Temple's bound for HeH₄⁵⁺ as a piece of the body-centred cubic lattice

Nuclei 1–5, of charges 1, 2, 1, 1, 1, are fixed at (0,0,1), (0,0,3), (1,1,0), (1,1,2) and (2,2,3), in units of 1.5/√3. An electron in ℝ³, at distances r₁, …, r₅ from them, has H = −½Δ − 1/r₁ − 2/r₂ − 1/r₃ − 1/r₄ − 1/r₅ in atomic units. We enclose its ground energy E from a trial function's mean ⟨H⟩ and variance σ².

Bounds are rounded outwards (lower ones down, upper ones up), and gaps come from the printed numbers. Each basis's ⟨H⟩ and Eckart's numerator are rounded up, and ρ and Eckart's denominator down.

The point group is Cs, and no two sites are equivalent. The distances, which the sums use unrounded, are
site | to 1 | to 2 | to 3 | to 4 | to 5 | others' charge/distance, summed | ⟨H⟩ in its 1s orbital
1 | 0 | 1.73 | 1.5 | 1.5 | 3 | 2.82 | −3.05
2 | 1.73 | 0 | 2.87 | 1.5 | 2.45 | 2.00 | −3.99
3 | 1.5 | 2.87 | 0 | 1.73 | 2.87 | 2.29 | −2.64
4 | 1.5 | 1.5 | 1.73 | 0 | 1.5 | 3.24 | −3.36
5 | 3 | 2.45 | 2.87 | 1.5 | 0 | 2.16 | −2.55

The ground state has no node, so the group leaves it unchanged, and all trial functions below are invariant too. If ρ is at most the next level of that symmetry, then ⟨(H−E)(H−ρ)⟩ ≥ 0, so E ≥ ⟨H⟩ − σ²/(ρ − ⟨H⟩) once ⟨H⟩ < ρ. Birman–Schwinger with N Sturmian shells on each of the 5 sites and a bounded tail certifies these floors under the first three such levels:
N | lowest | second | third | time
2 | −5.60 | −4.04 | −3.71 | 20 ms
4 | −4.40 | −3.42 | −2.89 | 30 ms
6 | −4.24 | −3.31 | −2.84 | 70 ms
8 | −4.20 | −3.28 | −2.83 | 0.3 s
11 | −4.174 | −3.265 | −2.817 | 2.5 s
So take ρ = −3.27.

As a first trial function u, add up
e^(−3r₁²);
2e^(−0.4r₂²) + 10e^(−3r₂²);
2e^(−0.4r₄²) + 2e^(−3r₄²).
With T = −½Δ and V = T − H, normalized u has ⟨T⟩ = 1.376, ⟨V⟩ = 5.342, ‖Tu‖² = 7.08, 2⟨Tu,Vu⟩ = 24.65 and ⟨V²⟩ = 37.30. So ⟨H⟩ is in [−3.966, −3.965] and σ² = ‖Hu‖² − ⟨H⟩² ≈ 7.08 − 24.65 + 37.30 − 15.73, from unrounded integrals, is at most 4.01, which gives E ≥ −3.966 − 4.01/0.695 ≥ −9.74.

Now give each site Gaussians with exponents 0.08×2.5ʲ, j = 0–31 for s, 1–10 for p, 1–6 for d and 2–4 for f, and keep their combinations of that symmetry; the interval integrals take 7.8 s. Temple uses the Ritz vector, and Lehmann's bound is Temple's maximized over the basis, which grows in j or in angular momentum, whichever gives the smaller σ². The split is the percentage of σ² within 0.06 of a site, from 0.06 to 0.6, and beyond 0.6 (uncertified).
basis | size | ⟨H⟩ | σ² ≤ | split | Temple | Lehmann | its gap/(−E)
s, j≤3 | 20 | −3.966 | 2.97 | 35/53/12 | −8.24 | −6.21 | 54%
s, j≤6 | 35 | −4.117 | 2.59 | 81/15/4 | −7.18 | −5.22 | 27%
s, j≤10 | 55 | −4.123 | 0.644 | 78/8/14 | −4.88 | −4.57 | 11%
s, j≤15 | 80 | −4.123 | 0.196 | 28/25/47 | −4.36 | −4.33 | 5.0%
sp, j≤15 | 180 | −4.1581 | 0.0590 | 86/4/10 | −4.225 | −4.202 | 1.1%
sp, j≤20 | 205 | −4.1581 | 0.0141 | 41/16/43 | −4.174 | −4.173 | 0.36%
spd, j≤20 | 295 | −4.15901 | 0.00570 | 90/3/7 | −4.1655 | −4.1646 | 0.13%
spd, j≤25 | 320 | −4.15901 | 0.00108 | 49/14/37 | −4.1603 | −4.1601 | 0.026%
spd, j≤31 | 350 | −4.159016 | 0.000581 | 7/26/67 | −4.15967 | −4.15957 | 0.013%
spdf, j≤31 | 410 | −4.159042 | 0.000126 | 31/24/45 | −4.15919 | −4.15916 | 0.0028%
In the last row Temple's bound is 0.000126/0.889 ≈ 0.00014 under ⟨H⟩, and beats the Sturmian floor −4.174.

Raising the top exponent from 7.3×10⁶ to 7.1×10⁸ divides σ² by 5.3 and lifts Temple's bound by 0.0052, while the unrounded ⟨H⟩ moves by less than 10⁻⁹. A missing cusp costs variance in proportion to (charge × ψ)² at the site. The best ψ has |ψ| = 0.23 at {1}, |ψ| = 1.4 at {2}, |ψ| = 0.062 at {3}, |ψ| = 0.38 at {4} and |ψ| = 0.061 at {5}, which, counting every site, predicts shares of 1%, 97%, <1%, 2% and <1%; within 0.06 of the sites, the row spd, j≤20 has 1%, 97%, <1%, 2% and <1%. In the row s, j≤6, Lehmann's vector cuts Temple's error, measured from −4.159042, 2.8-fold although only 54% of it is the wanted state; 43% is the last row's second Ritz state, at −3.25.

Leaving out some of the 410 functions moves the two unrounded bounds as follows:
left out | ⟨H⟩ rises by | Lehmann falls by
j>10 | 2.4×10⁻⁵ | 0.16
exponents up to 0.2 | 1.9×10⁻⁵ | 8.6×10⁻⁵
p | 0.0016 | 0.020
d | 0.00053 | 0.0054
f | 2.6×10⁻⁵ | 0.00041
those on {1} | 0.0028 | 0.0063
those on {2} | 0.21 | 0.092
those on {3} | 0.00024 | 0.00057
those on {4} | 0.0090 | 0.013
those on {5} | 0.00020 | 0.0014

With ρ = −4.04 from N = 2, Temple's last gap would be 0.0011 in place of 0.00014. Lehmann's method with two levels under ρ = −2.82 gives E ≥ −4.15912. Its floor for the second level of this symmetry, with the second Ritz value, puts that level in [−3.25345, −3.25332], which is [0.90559, 0.90580] above E. By Eckart's inequality, at most (⟨H⟩ − E)/(ρ − E) ≤ 7.8×10⁻⁵/0.889 ≤ 8.8×10⁻⁵ of the last Ritz vector's squared norm lies outside the true state. Altogether −4.15912 ≤ E ≤ −4.159042.